Bounds from concavity in the t–J–V model on a two-dimensional net with 14-rings and four sites per cell at n = 3/8

Spin-½ electrons move on an infinite two-dimensional lattice with sites A, B, C and D in each cell, and the operators c are projected so that no site is doubly occupied. Each cell's bonds, with the far end's cell offset in brackets, are of four types:
  α: A–C, C–A(1,1)
  β: A–D
  γ: B–D
  δ: B–B(1,0)
Coordination numbers are 3 for A and B, and 2 for C and D.

  H = Σ_bonds [−t T_ij + V n_i n_j + J(S_i·S_j − (1/4) n_i n_j)],

with T_ij = Σ_σ (c†_iσ c_jσ + h.c.), n_i = n_i↑ + n_i↓ and S_i the spin at i. Here t = 1, V = 1 and J = 0.4. There are n = 3/8 electrons per site, or 3/2 per cell, and e is the ground-state energy per site. What do energy bounds at other values of V prove about w = ⟨∂H/∂V⟩ per site, in any ground state at V = 1?

Bounds on e and w are rounded outwards (lower ones down, upper ones up). Gaps come from the printed numbers.

Here w = 0.5⟨n_i n_j on α bonds⟩ + 0.25⟨n_i n_j on β bonds⟩ + 0.25⟨n_i n_j on γ bonds⟩ + 0.25⟨n_i n_j on δ bonds⟩, averaged over equivalent terms. The ground state at V = 1 is a trial state at any other V, so e(V) ≤ e(1) + (V − 1)w. A lower bound at a larger V therefore limits w from below, and one at a smaller V from above.

Lower bounds come from Anderson's argument. In a symmetry-averaged state equivalent terms have equal means, so one cell of H − μ Σ n_i has the same mean as any cluster operator h with the same total coefficient for each type of term. That mean is at least the lowest level of h over all particle numbers. The coefficients are optimized on the sites A00 B00 C00 D00 B10, and then on C00 B01 A11 B11 C11 D11 B21 A22 C22 D22, there with T_ij and S_i·S_j allowed on further pairs, in 7 s a point. Sites are named by position, so B10 is site B of cell (1,0). Upper bounds are from mean-field states or strips in matrix-product states of bond dimension up to 64. The gap between the two is given relative to the energy that the upper bound gains over uncorrelated sites, filled at random.

At V = 1, with sites numbered from 1 as listed, the coefficients on five sites, at μ = −1.94, round to
  h = −2 T_13 − T_14 − T_24 − T_25 + 0.8 S_1·S_3 + 0.4 S_1·S_4 + 0.4 S_2·S_4 + 0.4 S_2·S_5 + 1.8 n_1 n_3 + 0.9 n_1 n_4 + 0.9 n_2 n_4 + 0.9 n_2 n_5 + 1.94 n_1 + 1.11 n_2 + 0.83 n_5 + 1.94 n_3 + 1.94 n_4.
With 0, 1, 2, … electrons the lowest levels are about 0.00, −0.496, −0.497, 1.44, 5.25, 11.22. The proved minimum gives e ≥ [−0.4975 − 1.94 × 1.5]/4 ≥ −0.852.

At V = 2, the coefficients on five sites, at μ = −1.86, round to
  h = −2 T_13 − T_14 − T_24 − T_25 + 0.8 S_1·S_3 + 0.4 S_1·S_4 + 0.4 S_2·S_4 + 0.4 S_2·S_5 + 3.8 n_1 n_3 + 1.9 n_1 n_4 + 1.9 n_2 n_4 + 1.9 n_2 n_5 + 1.86 n_1 + 1.04 n_2 + 0.82 n_5 + 1.86 n_3 + 1.86 n_4.
The levels are about 0.00, −0.564, −0.566, 2.00, 7.40, 15.90. The proved minimum gives e ≥ [−0.5659 − 1.86 × 1.5]/4 ≥ −0.839.

The table's other lower bounds, including all those on 10 sites, come from separate certificates that are not shown. Unless stated otherwise, what follows uses the better lower bound in each row.
V | lower bound, 5 sites | lower bound, 10 sites | upper bound | uncorrelated sites | gap
0 | −0.873 | −0.738 | – | – | –
0.25 | −0.867 | −0.715 | – | – | –
0.5 | −0.861 | −0.692 | −0.600 | 0.070 | 14%
0.75 | −0.857 | −0.671 | – | – | –
1 | −0.852 | −0.652 | −0.551 | 0.158 | 14%
1.5 | −0.845 | −0.616 | – | – | –
2 | −0.839 | −0.585 | −0.464 | 0.334 | 15%
3 | −0.831 | −0.537 | – | – | –
4 | −0.824 | −0.507 | – | – | –

The chords from V = 1 are:
  to 0: w ≤ (−0.551 + 0.738) ≤ 0.187
  to 0.25: w ≤ (−0.551 + 0.715)/0.75 ≤ 0.219
  to 0.5: w ≤ (−0.551 + 0.692)/0.5 ≤ 0.282
  to 0.75: w ≤ (−0.551 + 0.671)/0.25 ≤ 0.480
  to 1.5: w ≥ (−0.616 + 0.551)/0.5 ≥ −0.130
  to 2: w ≥ (−0.585 + 0.551) ≥ −0.034
  to 3: w ≥ (−0.537 + 0.551)/2 ≥ 0.007
  to 4: w ≥ (−0.507 + 0.551)/3 ≥ 0.014
So 0.014 ≤ w ≤ 0.187, from V = 4 and 0. The trial state has 0.097 (uncertified). With five sites the range is −0.091 to 0.322. The short chord to 1.5 is not the best, and over so small a step the gap 0.101 amounts to 0.20 in w.

At V = 0.5 the best chords go to 4 and 0: w ≥ (−0.507 + 0.600)/3.5 ≥ 0.026 and w ≤ (−0.600 + 0.738)/0.5 ≤ 0.276, against 0.098 in the trial state.
At V = 2 the best chords go to 4 and 0: w ≥ (−0.507 + 0.464)/2 ≥ −0.022 and w ≤ (−0.464 + 0.738)/2 ≤ 0.137, against 0.075 in the trial state.
These two ranges overlap, so they do not prove that w changes at all. Concavity also fills in the table: e(1.25) is at least the average of −0.652 and −0.616, so at least −0.634, and at most −0.551 + 0.25 × (0.187) ≤ −0.504.